Onsager's lower bound for Kr³²⁺

Kr³²⁺ (beryllium-like krypton) has 4 electrons and a fixed nucleus, with H = Σᵢ(−½∇ᵢ² − 36/rᵢ) + W (continuum, nonrelativistic, atomic units), where W sums 1/rᵢⱼ over 6 pairs. Bound its lowest energy E by replacing W with a one-electron potential.

Bounds are rounded outwards (lower ones down, upper ones up). Gaps and percentages come from the printed numbers.

The Hartree–Fock determinant 1s² 2s² ¹S gives E ≤ −1564.2. Its repulsion, 54.9, is a spherical Hartree energy of 83.8 less X = 28.9 for exchange and self-interaction. Dropping W leaves hydrogenic shells with 2 and 2 electrons, so E ≥ −36²(2/2 + 2/8) = −1620.0.

Smear each electron into a unit cloud ∝ exp(−|x − xᵢ|²/s²). By Newton's theorem two clouds repel by at most 1/rᵢⱼ, and the 4 clouds minus any screening charge σ have positive Coulomb energy, a square that we drop. If σ is a sum of Gaussians with charges q and radii a,

W ≥ Σᵢu(rᵢ) − D,  u(r) = Σq erf(r/√(a² + s²))/r − 1/(√(2π)s),  D = ΣΣqq′/√(π(a² + a′²)).

The electrons are now independent, so E is at least the sum of the 4 lowest levels of −½∇² − 36/r + u, less D. One Gaussian, with q = 3.82, a = 0.11 and s = 0.071, makes u = 3.82 erf(r/√0.017141)/r − 1/(0.071√(2π)) and D = 3.82²/(0.11√(2π)) ≤ 52.93. Sturm counts bound the levels from below, per electron: 1s² −622.06, 2s² −146.11, so E ≥ −1536.34 − 52.93 ≥ −1589.3.

Mean radii run from 0.042 to 0.17, so let each electron take, at each r, the allowed s that makes u largest. Each row refits the parameters (the first four rows start from the later ones), and its gap is measured from −1564.2.

Gaussians in σ | total charge | allowed widths | E ≥ | gap | gap/X | seconds
1 | 3.82 | 0.071 | −1589.3 | 25.1 | 0.869 | 0.4
2 | 4 | 0.068 | −1589.0 | 24.8 | 0.858 | 0.2
2 | 4 | 0.043, 0.1 | −1585.4 | 21.2 | 0.734 | 0.2
2 | 3.99 | 0.041, 0.074, 0.13 | −1584.8 | 20.6 | 0.713 | 0.2
1 | 3.43 | all | −1585.6 | 21.4 | 0.740 | 0.2
2 | 3.95 | all | −1584.0 | 19.8 | 0.685 | 0.3

Of the first row's gap, more Gaussians alone remove 1.2%, free widths alone 15%, and both 21%.

With the single width 0.068, (q, a) = (1.76, 0.075), (2.24, 0.16) gives D ≤ 54.17 and, per electron, the lower bounds 1s² −621.35, 2s² −146.04, so E ≥ −1534.78 − 54.17 ≥ −1589.0.

The last row's (q, a) = (1.83, 0.048), (2.12, 0.17) gives D ≤ 63.17 (the unrounded sum of self-energies near 27.8, 10.5 and a cross term near 24.8). At a few radii, with one term for each Gaussian and the smeared electron's self-energy last, adding the terms as rounded:

r | best s | u(r) | screened charge 36 − ru
0.02 | 0.035 | 33.5 + 13.7 − 11.4 = 35.8 | 35.3
0.05 | 0.045 | 26.3 + 13.2 − 8.9 = 30.6 | 34.5
0.1 | 0.071 | 16.5 + 11.8 − 5.6 = 22.7 | 33.7
0.2 | 0.13 | 8.8 + 8.6 − 3.1 = 14.3 | 33.1
0.5 | 0.31 | 3.57 + 4.05 − 1.29 = 6.33 | 32.8

Its lowest levels, beside those of the bare nucleus:

subshell | electrons | −36²/2n² | level ≥ | running sum
1s | 2 | −648 | −615.91 | −1231.82
2s | 2 | −162 | −144.49 | −1520.80

So E ≥ −1520.80 − 63.17 ≥ −1584.0, and the gap of 19.8 is 1.3% of the upper bound's size and 36% of the repulsion. Deleting each Gaussian in turn, without refitting, costs 18 and 10.

Evaluating each step in the determinant splits the gap (uncertified):

source | first row | last row
smearing | 16.72 | 11.49
square: clouds about their mean | 7.83 | 8.10
square: that mean minus σ | 0.30 | 0.02
the rest: orbital relaxation, mesh and rounding | 0.25 | 0.19

The hole energy, u minus the potential of σ, stands in for exchange. Per electron:

orbital | ⟨r⟩ | s there | exchange | hole energy | ratio
1s | 0.042 | 0.041 | −11.5 | −15.7 | 1.4
2s | 0.17 | 0.11 | −2.96 | −5.89 | 2.0

Summed over the determinant's electrons, hole energies overshoot exchange by 8.4 and 5.9 in shells n = 1 and 2. The gap is 14% of the 2s orbital's binding energy, 143.